Certified correlations of a spin-(½, 1) Heisenberg strip with two sites and one square per cell

Each cell n ∈ ℤ has spins aₙ and bₙ of lengths ½ and 1 (ħ = 1), and

H = Σₙ [0.5 (aₙ·bₙ + bₙ·aₙ₊₂) + aₙ·aₙ₊₁].

Bound the mean of O = aₙ·aₙ₊₃, averaged over n, in every ground state, and then other correlations.

Bounds are rounded outwards (lower ones down, upper ones up). Widths come from the printed bounds.

The spectrum of O runs from −0.75 to 0.25. A matrix-product state of bond dimension χ = 48 has energy at most U = −0.9632 per cell. A ground state of H is a trial state for H + tΣₙO, so if that operator's energy is at least L(t), then t⟨O⟩ ≥ L(t) − U.

For t = 1, that operator is the sum of the translates of

K = 0.3 a₁·b₁ + 0.2 a₃·b₃ + 0.2 b₁·a₃ + 0.3 b₂·a₄ + 0.3 a₁·a₂ + 0.2 a₂·a₃ + 0.5 a₃·a₄ + a₁·a₄.

The lowest sectors of K begin at −1.341 for total spin 0, −1.455 for 1 and −1.394 for 2. So ⟨O⟩ ≥ (−1.455 + 0.9632)/1 ≥ −0.492.

For t = −0.25, take

K = 0.05 a₁·b₁ + 0.45 a₃·b₃ + 0.5 b₁·a₃ + 0.05 a₁·a₂ + 0.4 a₂·a₃ + 0.55 a₃·a₄ − 0.25 a₁·a₄.

The cluster also holds b₂, which this operator leaves free but the sectors count. The lowest sectors of K begin at −0.976 for total spin 2, −0.976 for 3 and −0.976 for 4. So ⟨O⟩ ≤ (−0.976 + 0.9632)/(−0.25) ≤ 0.052.

Averaged over translations, any state's density matrix on the consecutive sites a₁, b₁, a₂, b₂, a₃, b₃, a₄, b₄, a₅ (written a₁…a₅) has equal marginals on its first and last seven spins. Minimizing the energy over all such matrices, at round values of t picked with hindsight from the optimization below, gives:

t | L(t) | ⟨O⟩
−1 | −0.940 | ≤ −0.023
−0.5 | −0.918 | ≤ −0.090
−0.2 | −0.9548 | ≤ −0.042
0.2 | −1.0386 | ≥ −0.377
0.5 | −1.126 | ≥ −0.326
1 | −1.313 | ≥ −0.350

With t optimized for each side, and shown rounded, the interval closes as follows. Each row rests on separate certificates, which are not printed. Widths are fractions of the operator's spectral range.

best cluster tried of each length, by L(0) | L(0) | best t (lower, upper) | ⟨O⟩ | width | time
a₁…a₄ | −1.00001 | 1.1, −0.3053 | −0.450 to −0.040 | 41% | 0.1 s
a₁…b₄ | −1.00001 | 1.18, −0.352 | −0.408 to −0.064 | 34% | 0.4 s
a₁…a₅ | −0.993 | 0.51, −0.457 | −0.324 to −0.092 | 23% | 3 s

Without any U, a₁…a₅ allows −0.75 to 0.25; with U = −0.74999 (χ = 1), −0.533 to 0.175; with U = −0.887 (χ = 2), −0.426 to 0.040; with U = −0.9546 (χ = 4), −0.340 to −0.074; with U = −0.9595 (χ = 8), −0.331 to −0.084.

The same method bounds other means. The last two columns, from the density matrix that gives L(0) and from the trial state, are uncertified.

operator | spectral range | proved on a₁…a₅ | width | at L(0) | trial state
aₙ·bₙ | 1.5 | −0.786 to −0.513 | 18% | −0.659 | −0.642
aₙ·aₙ₊₁ | 1 | −0.394 to −0.243 | 15% | −0.333 | −0.321
bₙ·aₙ₊₁ | 1.5 | 0.396 to 0.5 | 6.9% | 0.486 | 0.475
bₙ·bₙ₊₁ | 3 | −1.357 to −0.829 | 18% | −1.240 | −1.112
aₙ·bₙ₊₁ | 1.5 | 0.380 to 0.5 | 8.0% | 0.486 | 0.425
aₙ·aₙ₊₂ | 1 | 0.169 to 0.25 | 8.1% | 0.236 | 0.202
bₙ·bₙ₊₂ | 3 | 0.773 to 1 | 7.6% | 1.000 | 0.926
aₙ·bₙ₊₂ | 1.5 | −0.768 to −0.291 | 32% | −0.659 | −0.379
aₙ·aₙ₊₃ | 1 | −0.324 to −0.092 | 23% | −0.209 | −0.164

These averages over n have consequences. The spins aₙ and bₙ are entangled for at least some n, as −0.513 < −0.5, the limit for separable states.